A two-dimensional donor in a disc with a magnetic field: Temple and Lehmann bounds

In effective atomic units, H = ½(−i∇ + A)² − 1/r acts in the 2D continuum region r < 12, with ψ = 0 at r = 12. The vector potential A_φ = 0.025r describes a uniform field B = 0.05. States go as e^(imφ). Enclose E, the lowest level with m = −3. Levels are counted within that sector.

Bounds, including intermediate ones, are rounded outwards (lower ones down, upper ones up). Gaps and percentages come from the printed numbers.

If E < ρ ≤ E₂, the second level, then (H − E)(H − ρ) ≥ 0. That gives Temple's E ≥ ⟨H⟩ − variance/(ρ − ⟨H⟩) whenever ⟨H⟩ < ρ. Here ½(m/r + A_φ)² = 4.5/r² − 0.075 + 0.0003125r². The terms −0.075 + 0.0003125r² are at least −0.075. Removing the wall at r = 12 lowers every level, to the Coulomb level n = 3 + 3/2 = 9/2, so E₂ ≥ −1²/(2·4.5²) − 0.075 ≥ −0.09970. A share 0.35 of the kinetic energy holds −1/r above its level n = 7/2, −(2/49)/0.35. The other 0.65 sees the empty cavity, whose second level exceeds 0.3308, so E₂ ≥ 0.65·0.3308 − (2/49)/0.35 − 0.075 ≥ 0.02340. The tangent 1/r ≤ (5/2)/r² + 1/10 turns the empty cavity's Bessel order 3 into 2. That function's second positive zero exceeds 8.417, so E₂ ≥ 8.417²/288 − 1/10 − 0.075 ≥ 0.07099. Rounding down, take ρ = 0.07.

Put r = 12x and write the radial function as r³ f(x). On 0 < x < 1,
  Hf = [−25x f″ − 175f′ − (600 + 540x − 324x³)f]/(7200x).
The measure is x⁷ dx, and f needs f(1) = 0. The first three basis functions are
  f₁ = 1 − x,  Hf₁ = −(17/288)/x + 1/120 + (3/40)x + (9/200)x² − (9/200)x³
  f₂ = x − x²,  Hf₂ = −(7/288)/x − 1/36 + (1/120)x + (3/40)x² + (9/200)x³ − (9/200)x⁴
  f₃ = x² − x³,  Hf₃ = −1/18 + (1/96)x + (1/120)x² + (3/40)x³ + (9/200)x⁴ − (9/200)x⁵
i, j | ⟨fᵢ, fⱼ⟩ | ⟨fᵢ, Hfⱼ⟩ | ⟨Hfᵢ, Hfⱼ⟩
1, 1 | 1/360 | −2449/66528000 | ≈4.42505379e-5
1, 2 | 1/495 | 521/74131200 | ≈4.96026267e-5
2, 2 | 1/660 | 20201/518918400 | 474289/8236800000
1, 3 | 1/660 | 3799/129729600 | ≈5.43209136e-5
2, 3 | 1/858 | 35209/648648000 | ≈6.44568907e-5
3, 3 | 1/1092 | 149/2252250 | ≈7.32252008e-5

Alone, f₁ has ⟨H⟩ = −2449/184800 ≈ −0.0133 and variance 0.01575. Subtracting 0.01575/0.0833 ≈ 0.189 gives E ≥ −0.203.
The 2×2 secular equation ε² − 0.187904ε − 0.0116235 ≈ 0 has roots −0.049053 and 0.23696 (rounded up), so E ≤ −0.049053. Lehmann's vector, which maximizes the Temple bound, is near
  f = 5f₁ − 4f₂ = 5 − 9x + 4x²,
  Hf = −(19/96)/x + 11/72 + (41/120)x − (3/40)x² − (81/200)x³ + (9/50)x⁴,
with ⟨H⟩ ≈ −0.04492 and variance 0.001357. Subtracting 0.001357/0.1149 ≈ 0.01181 gives E ≥ −0.0568.
The 3×3 secular equation ε³ − 0.719613ε² + 0.0338438ε + 0.00398937 ≈ 0 has roots −0.053213, 0.11375 and 0.65908 (rounded up), so E ≤ −0.053213. Lehmann's vector is near
  f = 12f₁ − 19f₂ + 8f₃ = 12 − 31x + 27x² − 8x³,
  Hf = −(71/288)/x + 11/60 + (33/40)x − (491/600)x² − (159/200)x³ + (243/200)x⁴ − (9/25)x⁵,
with ⟨H⟩ ≈ −0.05234 and variance 1.905e-4. Subtracting 1.905e-4/0.1223 ≈ 0.00156 gives E ≥ −0.05390.

More polynomials close the gap, which is given relative to Δ = E₂ − E ≈ 0.159:
functions | Ritz upper | Temple with Ritz's vector | Lehmann lower | gap/Δ | seconds
1 | −0.01 | −0.21 | −0.21 | 1.3 | 0.001
2 | −0.0490 | −0.0772 | −0.0566 | 0.048 | 0.002
3 | −0.05321 | −0.05592 | −0.05385 | 0.0040 | 0.003
4 | −0.053404 | −0.053445 | −0.053418 | 8.8e-5 | 0.004
6 | −0.0534054044 | −0.0534054113 | −0.0534054066 | 1.4e-8 | 0.008

The lower bound that each floor gives, with three functions (the last is min Hψ/ψ for a polynomial with one node):
floor | ρ | Lehmann
free atom | −0.0997 | no bound
shared kinetic energy | 0.0234 | −0.054519
inverse-square tangent | 0.07099 | −0.053837
local energy | 0.105 | −0.053439
At ρ = 0.07, raising the lower bound from −0.05385 to −0.0534054066 closes 69% of the 3-function gap.

Local-energy bounds on the same level as the outer wall moves:
outer wall's r | lower | upper
8.4 | 0.03002 | 0.03003
10.8 | −0.03748 | −0.03747
12 | −0.05341 | −0.05340
15.6 | −0.07289 | −0.07288
The level crosses zero between r = 8.4 and 10.8.